Critical couplings of the well 1/(r(1 + r⁴)), from Birman–Schwinger traces

In the continuum in three dimensions, H = −∇² − g v(r) (ħ = 1, mass ½), with v(r) = 1/(r(1 + r⁴)). Bound states with ℓ = 0 appear at couplings g₁ < g₂ < …. Bound the first two from the sums Tₙ = Σⱼ gⱼ⁻ⁿ, then repeat for ℓ = 1 and for ℓ = 2.

Bounds are rounded outwards (lower ones down, upper ones up). Percentages come from the printed numbers.

At zero energy the radial function is f, with f″ + 2f′/r = −g v f and f(0) = 1. It decays when the Jost function D(g) = f(∞) vanishes. Expanding f = Σ(−g)ⁿfₙ gives f₀ = 1 and fₙ₊₁(r) = ∫₀^r s v(s) [1 − s/r] fₙ(s) ds, and these nested integrals were enclosed with piecewise Taylor polynomials in 1.2 s. With D = Σ(−g)ⁿdₙ:

d₁ = ∫ r v dr ≈ 1.110721
d₂ ≈ 0.3446520, d₃ ≈ 0.05029244, d₄ ≈ 0.004275237, d₅ ≈ 0.0002382408, d₆ ≈ 9.382234×10⁻⁶

Decimals are shown rounded, and later steps use unrounded values. D is the determinant Π(1 − g/gⱼ) of a positive kernel, so T₁ = d₁, T₂ = d₁T₁ − 2d₂, and so on by Newton's identities:

T₂ ≈ 1.23370055 − 0.68930403 ≈ 0.5443965
T₃ ≈ 0.6046725 − 0.3828121 + 0.1508773 ≈ 0.3727377
T₄ ≈ 0.4140075 − 0.1876274 + 0.05586085 − 0.01710095 ≈ 0.2651400
T₅ ≈ 0.1898534, T₆ ≈ 0.1361198

Positivity means Tₙ^(−1/n) < g₁ < Tₙ₋₁/Tₙ. By Bonferroni's inequalities, the first zero of D cut off at order n is a lower bound for odd n and an upper one for even n. A validated node count gives 1.39428889 < g₁ < 1.39428890, and brackets give each printed bound's relative error, from the middle of that interval.

n | Tₙ^(−1/n) | Tₙ₋₁/Tₙ | zero at order n
1 | 0.90 (35%) | none | 0.90 (35%)
2 | 1.355 (2.8%) | 2.05 (47%) | none
3 | 1.3895 (0.34%) | 1.461 (4.8%) | 1.360 (2.5%)
4 | 1.39357 (0.052%) | 1.406 (0.84%) | 1.3973 (0.22%)
5 | 1.39417 (0.0085%) | 1.3966 (0.17%) | 1.39412 (0.012%)
6 | 1.394268 (0.0015%) | 1.39476 (0.034%) | 1.3942958 (0.00050%)

Four traces also define a 2×2 Ritz problem, (T₁ − gT₂)(T₃ − gT₄) = (T₂ − gT₃)², or g² − 16.93430g + 21.75324 = 0. Its roots G₁ ≈ 1.40037 and G₂ ≈ 15.534 give g₁ ≤ 1.4004, 1.9 times closer than T₃/T₄, and g₂ ≤ 15.54. Taking G₂⁻⁴ ≈ 0.0000172 out of T₄ raises that trace's bound from 1.393577 to g₁ ≥ 1.393600, which removes 3.2% of its error. Taking G₁⁻² ≈ 0.50993 out of T₂ gives g₂ ≥ 5.38, which is 19% below the node count's g₂ ≈ 6.6279.

For ℓ = 1, the kernel is [1 − (s/r)³]/3:
d₁ = ∫ r v dr/3 ≈ 0.3702402
d₂ ≈ 0.05514994, d₃ ≈ 0.004590552, d₄ ≈ 0.0002469194
T₂ ≈ 0.13707784 − 0.11029988 ≈ 0.02677796
T₃ ≈ 0.0099142785 − 0.0204187271 + 0.0137716565 ≈ 0.003267208
T₄ ≈ 0.00120965187 − 0.00147680288 + 0.00169960716 − 0.00098767761 ≈ 0.0004447785
Then g² − 62.46752g + 398.6622 = 0, so 6.886 ≤ g₁ ≤ 7.22 and, from T₃, 11.8 ≤ g₂ ≤ 55.3.

For ℓ = 2, the kernel is [1 − (s/r)⁵]/5:
d₁ = ∫ r v dr/5 ≈ 0.2221441
d₂ ≈ 0.02164006, d₃ ≈ 0.001251473, d₄ ≈ 0.00004892331
T₂ ≈ 0.049348022 − 0.043280124 ≈ 0.006067898
T₃ ≈ 0.00134794794 − 0.00480721315 + 0.00375441774 ≈ 0.0002951525
T₄ ≈ 0.00006556641 − 0.0001313097 + 0.0002780073 − 0.0001956932 ≈ 0.00001657081
Then g² − 140.6893g + 2139.722 = 0, so 15.67 ≤ g₁ ≤ 17.4 and, from T₃, 21.2 ≤ g₂ ≤ 123.4.

In these two cases node counts give g₁ ≈ 6.9470 and 16.064, and g₂ ≈ 16.446 and 29.824, so g₂/g₁ goes from 4.75 to 2.37 and 1.86. Bargmann's 1/T₁ now falls short of g₁ by 61% and 72%, and T₂^(−1/2) by 12% and 20%. Since 15.54 < 15.67, the second ℓ = 0 level binds before the first ℓ = 2 level.